BC¹⁰⁺ at a bond length of 2.5, 4fδ state: a lower bound for an excited state, by cutting at its nodes

An electron moves around two fixed nuclei on the z axis: A, of charge 6, at z = −1.25, and B, of charge 5, at z = 1.25. Its distances are a from A and b from B. In atomic units, without the constant Coulomb energy between A and B,
  H = −∇²/2 + V, with V = −6/a − 5/b.
Use the prolate spheroidal coordinates λ = 2(a + b)/5 and μ = 2(a − b)/5, and let p = λ² − μ², so that λ ≥ 1, −1 ≤ μ ≤ 1 and V = 4μ/(5p) − 44λ/(5p). The eigenfunctions with angular momentum 2 about the axis can be taken to be (x + iy)² times a function of λ times a function of μ. E is the energy of the one with no nodes in λ and one node in μ, named here by its united-atom limit. Numerically, E ≈ −3.33670 (computed). The task is to prove E ≥ −3.343 without a basis set.

With the factor (x + iy)² taken out, 3.125p(H + 3.343) acts as the sum of
  L = −(λ² − 1)∂²/∂λ² − 6λ∂/∂λ + 10.446875λ² − 27.5λ and
  M = −(1 − μ²)∂²/∂μ² + 6μ∂/∂μ + 2.5μ − 10.446875μ².
Let F be L's eigenvalue with no nodes, and G be M's with one node. If −3.343 is replaced by a higher energy, F + G falls, because p > 0, and it vanishes at E. So the claim is that F + G ≥ 0. Numerically F ≈ −2.3503 and G ≈ 2.3986, so the two lower bounds can afford to lose 0.0483 between them.

To bound an eigenvalue with n nodes, cut the range at any n points. Vanishing there is n conditions, so by the min–max principle the eigenvalue is at least the lowest of the pieces' own lowest eigenvalues, for functions that vanish at the cuts. Nothing is lost if the cuts are at the true nodes. By Barta's inequality, a piece's lowest eigenvalue is at least the infimum of w = Lφ/φ, or Mφ/φ, for any smooth φ that is positive inside it. Take φ to be exp(−S) times a factor that vanishes at the cuts, with separate coefficients in S on each piece. Each round works on one variable, and first tries moving its cuts, if any are free to move. If there are none, or that wins back too little of the loss, it adds a term instead. The terms to try are drawn at random from a short list, with some constants sized from the computed mean of λ. They are judged by the total over the pieces, since moving the cuts can share out a gain. Optimized values are only computed. The losses come from the printed numbers, as does the final percentage, which is rounded up.

λ needs no cut.
On λ ≥ 1, with φ = exp(−αλ),
  w = −α²(λ² − 1) + (6α − 27.5)λ + 10.446875λ².
The best choice is α ≈ 2.66, for which inf w ≈ −2.80.

First cut μ at the node of the united atom's spherical harmonic, μ = 0.
On −1 ≤ μ ≤ 0, with φ = −μ exp(−αμ),
  w = 2α(1 − μ²)/μ + 6 − α²(1 − μ²) + (2.5 − 6α)μ − 10.446875μ².
The best choice is α ≈ 0.000, for which inf w ≈ −6.9.
On 0 ≤ μ ≤ 1, with φ = μ exp(−αμ),
  w = 2α(1 − μ²)/μ + 6 − α²(1 − μ²) + (2.5 − 6α)μ − 10.446875μ².
The best choice is α ≈ 0.000, for which inf w ≈ −1.9.

Round 1. The bounds lose 0.45 on F and 9.3 on G, so work on G. The lowest piece is −1 ≤ μ ≤ 0. A piece's level rises as it shrinks, so adjust the cut numerically, towards equal bounds. Rounded, the new cut is at μ = −0.1, and inf w on the pieces is −4.5 and −4.3.

Round 2. The bounds lose 0.45 on F and 6.9 on G, so work on G. An attempt to move the cut gains little. The piece whose bound is furthest below its own computed level is −0.1 ≤ μ ≤ 1, where the best S is about 0.304μ, for which w is 6.0, 5.6, 3.4, 0.9 and −2.4 at μ = 0, 0.2, 0.5, 0.7 and 0.9. Try another term in S:
  term | inf w on each piece
  μ² | 1.55, 2.85
  μ⁴ | 0.65, 1.43
  1/(2 − μ) | 1.56, 2.29
  1/(2 + μ) | 1.09, 2.62
Keep μ², which has the highest total, so that S = αμ + βμ².

Round 3. The bounds lose 0.45 on F and 0.85 on G, so work on G. The lowest piece is −1 ≤ μ ≤ −0.1. A piece's level rises as it shrinks, so adjust the cut numerically, towards equal bounds. Rounded, the new cut is at μ = −0.1675, and inf w on the pieces is 2.355 and 2.354.

Round 4. The bounds lose 0.45 on F and 0.045 on G, so work on F. The best S is about 2.66λ, for which w is −1.54, −2.65, −2.00, 18.08 and 130.52 at λ = 1.1, 1.5, 2.2, 4.2 and 8. Try another term in S:
  term | inf w
  λ² | not tried, as it would send w to −∞ for large λ
  ln(3 + λ) | −2.574
  1/λ | −2.513
  1/(1 + λ) | −2.393
Keep 1/(1 + λ), so that S = αλ + β/(1 + λ).

Round 5. The bounds lose 0.043 on F and 0.045 on G, so work on G. An attempt to move the cut gains little. The piece whose bound is furthest below its own computed level is −1 ≤ μ ≤ −0.1675, where the best S is about 0.335μ − 0.543μ², for which w is 2.669, 2.383, 2.387, 2.529 and 2.684 at μ = −0.96, −0.78, −0.58, −0.4 and −0.23. Try another term in S:
  term | inf w on each piece
  1/(2 − μ) | 2.4139, 2.3822
  μ⁶ | 2.3901, 2.3739
  1/(2 + μ) | 2.4003, 2.3718
  μ³ | 2.4180, 2.3771
  ln(1 + μ²) | 2.4145, 2.3771
Keep 1/(2 − μ), which has the highest total, so that S = αμ + βμ² + γ/(2 − μ).

Round 6. The bounds lose 0.043 on F and 0.016 on G, so work on F. The best S is about 2.9759λ + 2.13/(1 + λ), for which w is −2.365, −2.368, −2.321, 2.629 and 42.439 at λ = 1.1, 1.5, 2.2, 4.2 and 8. Try another term in S:
  term | inf w
  1/(3 + λ) | −2.3513
  ln(1 + λ) | −2.3508
  1/λ | −2.3572
  λ² | not tried, as it would send w to −∞ for large λ
  λ³ | not tried, as it would send w to −∞ for large λ
Keep ln(1 + λ), so that S = αλ + β/(1 + λ) + γ ln(1 + λ).

The bounds are now about −2.3508 and 2.3822, whose sum is safely positive. So it is enough to prove F ≥ −2.37 and G ≥ 2.37. On each piece, try subsets of the terms, and keep the fewest that leave room for rounding. Round their coefficients one at a time, optimizing the rest again. With these rounded coefficients, each piece's inequality is one for a polynomial on an interval, and is proved by Bernstein subdivision:
  λ ≥ 1: φ = exp(−S) with S = 3.19λ + 0.96/(1 + λ) − ln(1 + λ) gives w ≥ −2.37
  −1 ≤ μ ≤ −0.1675: φ = (−0.1675 − μ) exp(−S) with S = 1.25μ − 0.28μ² − 4/(2 − μ) gives w ≥ 2.37
  −0.1675 ≤ μ ≤ 1: φ = (0.1675 + μ) exp(−S) with S = 0.27μ − 0.67μ² + 0.2/(2 − μ) gives w ≥ 2.37
Hence F + G ≥ 0, and E ≥ −3.343, which is within 0.19% of the computed E.